Density-matrix bounds for butalene (C₆H₄) as the C3–C4 bond stretches, (8e, 8o)

The model geometry is planar D2h, with these bond lengths in Å: C1–C2, C5–C6 1.43; C1–C4, C2–C3, C3–C6, C4–C5 1.39; C3–C4 1.59; C1–H1, C2–H2, C5–H3, C6–H4 1.08. Angle: H2–C2–C3 132°. From there C3–C4 is set to r = 1.5, 1.59, 1.7, 1.9, 2.1, 2.3 and 2.5 Å, with the other exactly given coordinates fixed. At each point H is the Coulomb Hamiltonian of 8 electrons in the 8 natural orbitals of a ¹Ag CASSCF/6-31G solution, with 16 inner orbitals (5 ag, 3 b₃g, 4 b₁u, 4 b₂u) kept full. This finite model is defined by its integrals in double precision, and its lower bounds say nothing about the continuum.

Orbitals at 1.59 Å (D2h labels; main atomic weights):
1 (b₃u): π(C–C); C1/C2/C5/C6 2p 56%, C3/C4 2p 44%
2 (ag): σ(C3–C4); C3/C4 2p 91%
3 (b₁g): π(C1–C2, C5–C6); C1/C2/C5/C6 2p 100%
4 (b₂g): mixed π; C3/C4 2p 54%, C1/C2/C5/C6 2p 45%
5 (au): π*(C1–C2, C5–C6); C1/C2/C5/C6 2p 100%
6 (b₃u): mixed π; C3/C4 2p 55%, C1/C2/C5/C6 2p 45%
7 (b₁u): σ*(C3–C4); C3/C4 2p 89%
8 (b₂g): π*(C–C); C1/C2/C5/C6 2p 54%, C3/C4 2p 46%

E(r) is H's lowest singlet eigenvalue, in millihartree (mEh) from −229.170 hartree. The correlation energy will mean its depth below the restricted Hartree–Fock solution of H that is reached from Φ, the closed-shell determinant of these orbitals with most weight in that state. How do the lower bounds hold up along this path, and do MP2 or coupled cluster fall below them?

Energy bounds are rounded outwards (lower ones down, upper ones up), and MP2, CCSD and CCSD(T) energies towards E. The bounds' gaps, and the percentages that follow, come from the printed numbers.

⟨H⟩ is linear in the one- and two-electron density matrices (the moments), so its minimum under conditions that every state obeys is a lower bound, here certified in interval arithmetic. The minimizing moments are called the optimum. With annihilators a, occupations n = a†a and their total N, ⟨B†B⟩ ≥ 0 for any linear combination B of monomials aa (D), a†a† (Q) or a†a (G). For aaa (T1) or a†aa (T2), the three-electron terms cancel in ⟨B†B + BB†⟩ ≥ 0. The moments are spin-invariant, and obey the sum rules ⟨X(N − 8)⟩ = ⟨XS_z⟩ = 0 for X = 1 or a†a.

Full CI gives the trial state Ψ (¹Ag), which is numerically exact, so the gaps below are the lower bounds' own slack.
r | natural occupations | weight of Φ | correlation energy | E ≤
1.5 Å | 1.97 1.95 1.86 1.84 0.15 0.15 0.05 0.03 | 0.82 | 123 | −122.129
1.59 Å | 1.95 1.95 1.87 1.86 0.14 0.14 0.05 0.05 | 0.83 | 126 | −126.771
1.7 Å | 1.95 1.92 1.87 1.87 0.13 0.13 0.08 0.05 | 0.82 | 133 | −127.264
1.9 Å | 1.95 1.88 1.87 1.80 0.20 0.12 0.12 0.05 | 0.77 | 156 | −129.03
2.1 Å | 1.95 1.88 1.87 1.50 0.50 0.13 0.12 0.05 | 0.64 | 201 | −146.50
2.3 Å | 1.95 1.88 1.86 1.10 0.90 0.14 0.12 0.05 | 0.46 | 263 | −179.505
2.5 Å | 1.95 1.88 1.86 1.17 0.83 0.14 0.12 0.05 | 0.50 | 262 | −209.411

Lower bounds, with each gap as a share of the correlation energy:
r | DQ | DQG | DQG+T1 | DQG+T1+T2
1.5 Å | −674 (449%) | −146.1 (19%) | −131.13 (7.3%) | −123.487 (1.1%)
1.59 Å | −771 (511%) | −151.8 (20%) | −136.47 (7.7%) | −128.300 (1.2%)
1.7 Å | −919 (595%) | −153.8 (20%) | −137.89 (8.0%) | −129.112 (1.4%)
1.9 Å | −1261 (726%) | −158.4 (19%) | −141.66 (8.1%) | −131.65 (1.7%)
2.1 Å | −1517 (682%) | −174.4 (14%) | −158.85 (6.1%) | −148.92 (1.2%)
2.3 Å | −1684 (572%) | −201.7 (8.4%) | −188.23 (3.3%) | −180.837 (0.51%)
2.5 Å | −1779 (599%) | −232.6 (8.9%) | −218.91 (3.6%) | −210.968 (0.59%)
mean seconds | 0.04 | 0.07 | 0.1 | 0.6

Next is the DQG optimum, uncertified. An eigenvalue is the least value of a condition's mean square over B with coefficients of norm 1 (– if above −10⁻⁵).
r | DQG gap | largest difference from Ψ's occupations | T1 eigenvalue | T2 eigenvalue | gap closed by T1
1.5 Å | 23.971 | 0.012 | −0.024 | −0.039 | 62%
1.59 Å | 25.029 | 0.016 | −0.028 | −0.044 | 61%
1.7 Å | 26.536 | 0.021 | −0.031 | −0.052 | 60%
1.9 Å | 29.37 | 0.017 | −0.034 | −0.057 | 57%
2.1 Å | 27.9 | 0.065 | −0.032 | −0.060 | 56%
2.3 Å | 22.195 | 0.042 | −0.021 | −0.041 | 61%
2.5 Å | 23.189 | 0.061 | −0.022 | −0.039 | 59%

At 1.5 Å, Ψ has the leading weights |22220000⟩ 0.823, |22111100⟩ 0.057, |22020200⟩ 0.024 (digits are occupations of that point's natural orbitals, in order). The DQG optimum violates T1, for example on orbitals 3 [π(C1–C2, C5–C6)], 4 [mixed π] and 6 [π*(C1–C2, C5–C6)]. Take B₁ = a₆↑a₄↓a₄↑ and B₂ = a₆↑a₃↓a₃↑ (braces are anticommutators).
rounded mean of | Ψ | DQG
{B₁†, B₁} = n₄↑n₄↓n₆↑ + (1−n₄↑)(1−n₄↓)(1−n₆↑) = 1 − n₄↑ − n₄↓ − n₆↑ + n₄↑n₄↓ + n₄↑n₆↑ + n₄↓n₆↑ | 0.057 | 0.021
{B₂†, B₂} = n₃↑n₃↓n₆↑ + (1−n₃↑)(1−n₃↓)(1−n₆↑) | 0.011 | 0.019
{B₁†, B₂} = [n₆↑ + (1−n₆↑)]a†₄↑a†₄↓a₃↓a₃↑ = a†₄↑a†₄↓a₃↓a₃↑ | 0.022 | 0.030
In the last column the cross term's size exceeds the Cauchy–Schwarz limit √(0.021×0.019) = 0.020. For B = B₁ − B₂, ⟨B†B + BB†⟩ = 0.021 + 0.019 − 2×0.030 = −0.020, against 0.024 in Ψ. Alone, this 2×2 block, the better of two tried, gives E ≥ −145.7, closing 1.7% of the gap.

At 1.59 Å, Ψ has the leading weights |22220000⟩ 0.826, |22111100⟩ 0.051, |22022000⟩ 0.024. The DQG optimum violates T1, for example on orbitals 3 [π(C1–C2, C5–C6)], 4 [mixed π] and 5 [π*(C1–C2, C5–C6)]. Take B₁ = a₅↑a₃↓a₃↑ and B₂ = a₅↑a₄↓a₄↑.
rounded mean of | Ψ | DQG
{B₁†, B₁} = n₃↑n₃↓n₅↑ + (1−n₃↑)(1−n₃↓)(1−n₅↑) = 1 − n₃↑ − n₃↓ − n₅↑ + n₃↑n₃↓ + n₃↑n₅↑ + n₃↓n₅↑ | 0.010 | 0.016
{B₂†, B₂} = n₄↑n₄↓n₅↑ + (1−n₄↑)(1−n₄↓)(1−n₅↑) | 0.055 | 0.013
{B₁†, B₂} = [n₅↑ + (1−n₅↑)]a†₃↑a†₃↓a₄↓a₄↑ = a†₃↑a†₃↓a₄↓a₄↑ | 0.020 | 0.026
In the last column the cross term's size exceeds the Cauchy–Schwarz limit √(0.016×0.013) = 0.014. For B = B₁ − B₂, ⟨B†B + BB†⟩ = 0.016 + 0.013 − 2×0.026 = −0.023, against 0.025 in Ψ. Alone, this 2×2 block gives E ≥ −151.5, closing 1.2% of the gap.

That optimum also violates T2, for example on orbitals 3 [π(C1–C2, C5–C6)], 4 [mixed π], 5 [π*(C1–C2, C5–C6)] and 6 [mixed π]. Take B₁ = a†₄↓a₄↑a₃↓ and B₂ = a†₆↑a₅↑a₄↑.
rounded mean of | Ψ | DQG
{B₁†, B₁} = n₃↓n₄↑(1−n₄↓) + (1−n₃↓)(1−n₄↑)n₄↓ = n₄↓ + n₃↓n₄↑ − n₃↓n₄↓ − n₄↑n₄↓ | 0.057 | 0.044
{B₂†, B₂} = n₄↑n₅↑(1−n₆↑) + (1−n₄↑)(1−n₅↑)n₆↑ | 0.066 | 0.011
{B₁†, B₂} = −[n₄↑ + (1−n₄↑)]a†₃↓a†₆↑a₅↑a₄↓ = −a†₃↓a†₆↑a₅↑a₄↓ | 0.044 | 0.030
In the last column the cross term's size exceeds the Cauchy–Schwarz limit √(0.044×0.011) = 0.022. For B = B₁ − 2B₂, ⟨B†B + BB†⟩ = 0.044 + 4×0.011 − 4×0.030 = −0.032, against 0.145 in Ψ. Alone, this 2×2 block gives E ≥ −151.6, closing 0.8% of the gap.

At 1.9 Å, where the DQG gap is largest in mEh, Ψ has the leading weights |22220000⟩ 0.774, |22202000⟩ 0.072, |21120110⟩ 0.036. The DQG optimum violates T2, for example on orbitals 3 [mixed π], 4 [σ(C3–C4)], 5 [σ*(C3–C4)] and 7 [mixed π]. Take B₁ = a†₇↓a₄↑a₃↑ and B₂ = a†₄↓a₅↑a₄↑.
rounded mean of | Ψ | DQG
{B₁†, B₁} = n₃↑n₄↑(1−n₇↓) + (1−n₃↑)(1−n₄↑)n₇↓ = n₇↓ + n₃↑n₄↑ − n₃↑n₇↓ − n₄↑n₇↓ | 0.836 | 0.865
{B₂†, B₂} = n₄↑(1−n₄↓)n₅↑ + (1−n₄↑)n₄↓(1−n₅↑) | 0.007 | 0.000
{B₁†, B₂} = [n₄↑ + (1−n₄↑)]a†₃↑a†₄↓a₇↓a₅↑ = a†₃↑a†₄↓a₇↓a₅↑ | −0.050 | −0.097
In the last column B₂ has a mean square of about zero, which by Cauchy–Schwarz leaves no room for such a cross term. For B = B₁ + 6B₂, ⟨B†B + BB†⟩ = 0.865 + 36×0.000 − 12×0.097 = −0.299, against 0.488 in Ψ. Alone, this 2×2 block gives E ≥ −157.9, closing 1.7% of the gap.

That optimum also violates T1, for example on orbitals 2 [π(C1–C2, C5–C6)], 3 [mixed π], 4 [σ(C3–C4)], 5 [σ*(C3–C4)] and 7 [mixed π]. Take B₁ = a₅↑a₃↑a₂↑ and B₂ = a₇↑a₄↑a₂↑.
rounded mean of | Ψ | DQG
{B₁†, B₁} = n₂↑n₃↑n₅↑ + (1−n₂↑)(1−n₃↑)(1−n₅↑) = 1 − n₂↑ − n₃↑ − n₅↑ + n₂↑n₃↑ + n₂↑n₅↑ + n₃↑n₅↑ | 0.089 | 0.095
{B₂†, B₂} = n₂↑n₄↑n₇↑ + (1−n₂↑)(1−n₄↑)(1−n₇↑) | 0.036 | 0.004
{B₁†, B₂} = [n₂↑ + (1−n₂↑)]a†₃↑a†₅↑a₇↑a₄↑ = a†₃↑a†₅↑a₇↑a₄↑ | −0.033 | −0.045
In the last column the cross term's size exceeds the Cauchy–Schwarz limit √(0.095×0.004) = 0.019. For B = B₁ + 2B₂, ⟨B†B + BB†⟩ = 0.095 + 4×0.004 − 4×0.045 = −0.069, against 0.101 in Ψ. Alone, this 2×2 block gains next to nothing.

MP2, CCSD (iterated from the CISD amplitudes) and CCSD(T) are floating-point values for the same H, on the restricted Hartree–Fock solution that Φ relaxes to. A value below a lower bound is marked with the first rung that shows it. A ? means that the printed bounds do not decide. Unmarked values lie above E.
r | HOMO–LUMO gap (hartree) | MP2 | CCSD | CCSD(T)
1.5 Å | 0.41 | −74.9 | −120.54 | −122.58 ?
1.59 Å | 0.42 | −80.3 | −124.86 | −126.98 ?
1.7 Å | 0.43 | −80.7 | −125.0 | −127.170
1.9 Å | 0.43 | −78.5 | −126.0 | −128.35
2.1 Å | 0.31 | −83.4 | −144.3 | −146.71 ?
2.3 Å | 0.21 | −100.7 | −181.7 < DQG+T1+T2 | −184.3 < DQG+T1+T2
2.5 Å | 0.21 | −148.8 | −210.73 ? | −213.4 < DQG+T1+T2
CCSD is below this H's exact energy at 2.3 Å, by at least −180.837 − (−181.7) = 0.863 mEh (0.33% of the correlation energy). CCSD(T) is below this H's exact energy at 2.3 Å and 2.5 Å, at 2.3 Å by at least −180.837 − (−184.3) = 3.463 mEh (1.3% of the correlation energy).

One point's lower bound and another's upper bound enclose E(1.59 Å) − E(2.5 Å), which the trial energies put at 82.64.
conditions | at least | at most | width over that
DQG | −151.8 − (−209.411) = 57.611 | −126.771 − (−232.6) = 105.829 | 58%
DQG+T1 | −136.47 − (−209.411) = 72.941 | −126.771 − (−218.91) = 92.139 | 23%
DQG+T1+T2 | −128.300 − (−209.411) = 81.111 | −126.771 − (−210.968) = 84.197 | 3.7%
DQG proves that 2.5 Å is the lowest of these points in this orbital space, whereas DQ cannot rule out 1.5 Å, 1.59 Å, 1.7 Å, 1.9 Å, 2.1 Å or 2.3 Å. That order need not hold for the real molecule.